Temple's bound with a proved gap for an 11-site piece of the triangular lattice in the Hubbard model

The sites, with one orbital each, lie on a triangular grid:

 1   2
   3   4   5   6
 7   8       9
  10  11

The 17 nearest-neighbour bonds are 1–2–3–4–5–6, 7–8, 10–11, 1–3, 2–4, 3–7, 3–8, 4–8, 5–9, 6–9, 7–10, 8–10 and 8–11. The Hamiltonian is H = −t Σ hᵢⱼ + U Σ nᵢ↑nᵢ↓, where hᵢⱼ = Σσ (c†ᵢσ cⱼσ + h.c.) hops along a bond. Here t = 1 and U = 4, so energies are in units of t.

With four electrons and total spin 1, this finite lattice model has 1,485 multiplets, with energies E₀ ≤ E₁ ≤ …. We bound E₀ from both sides, using only products of the Hamiltonian with vectors.

Bounds are rounded outwards: lower ones (including Temple's ρ) down, and upper ones (the mean energies) up. Differences and percentages come from the printed numbers.

Temple's inequality says that a state with mean energy m and variance σ² gives E₀ ≥ m − σ²/(ρ − m), provided that m < ρ ≤ E₁. It follows from ⟨(H − E₀)(H − ρ)⟩ ≥ 0. A Ritz value for E₁ is an upper bound, so it can't serve as ρ. But the repulsion is positive, so no level Eⱼ falls as U grows, and at U = 0 all are known. The one-electron levels are −3.5983, −2.1779, −1.8760, −0.3380, −0.1885, 0.7516, 1 (twice), 1.4365, 1.8386 and 2.1519. Listing their occupations from the lowest up, the free triplets begin:

level | occupations | energy
E₀ | 211 | −11.2505
E₁ | 121 | −9.8301
E₂ | 2101 | −9.7125
E₃ | 21001 | −9.5630
E₄ | 112 | −9.5282
E₅ | 2011 | −9.4106

So ρ = −9.831 is valid at U = 4. The trial states are Lanczos vectors grown from the free ground triplet, which has Σ⟨nᵢ↑nᵢ↓⟩ = 0.0094 + 0.0269 + 0.0716 + 0.0328 + 0.0067 + 2×0.0008 + 0.0219 + 0.0703 + 0.0247 + 0.0087 = 0.2746, and so m ≈ −11.2505 + 4×0.2746. The tridiagonal matrix begins with −10.15, 0.07, −2.68, −1.89, −2.54 on its diagonal and 1.79, 2.11, 3.32, 2.89 beside it. Lehmann's bound is Temple's for the vector of the same Krylov space that makes it highest. Widths are shares of the 0.324 that m gains in all.

Lanczos steps | m ≥ E₀ | σ² | ρ − m | Temple | width | Lehmann | width
0 | −10.1519 | 3.19 | 0.3209 | −20.1 | 3070% | −20.1 | 3070%
1 | −10.454 | 0.124 | 0.623 | −10.66 | 64% | −10.65 | 60%
2 | −10.4716 | 0.0249 | 0.6406 | −10.511 | 12% | −10.504 | 10%
3 | −10.47515 | 0.00411 | 0.64415 | −10.4816 | 2.0% | −10.4804 | 1.6%
4 | −10.47575 | 0.00134 | 0.64475 | −10.4779 | 0.66% | −10.4772 | 0.45%
6 | −10.475983 | 0.000122 | 0.644983 | −10.47618 | 0.061% | −10.47611 | 0.039%
8 | −10.476004 | 0.000013 | 0.645004 | −10.476025 | 0.0065% | −10.476018 | 0.0043%

Taking E₀ ≈ −10.476004, after one step the upper bound is off by 0.022 and Temple's by 0.18. The inequality allows the admixed states to sit at ρ, 0.645 above E₀, while their typical excitation energy σ²/(m − E₀) is 0.124/0.022 ≈ 5.6. The numerical E₁ ≈ −9.108 in place of ρ would narrow Temple's last bracket by a factor of 2.12. Temple's last bound is −10.476025, and Lehmann's best gives −10.476018 ≤ E₀ ≤ −10.476004. This triplet is nondegenerate, with the next at least 0.645004 higher.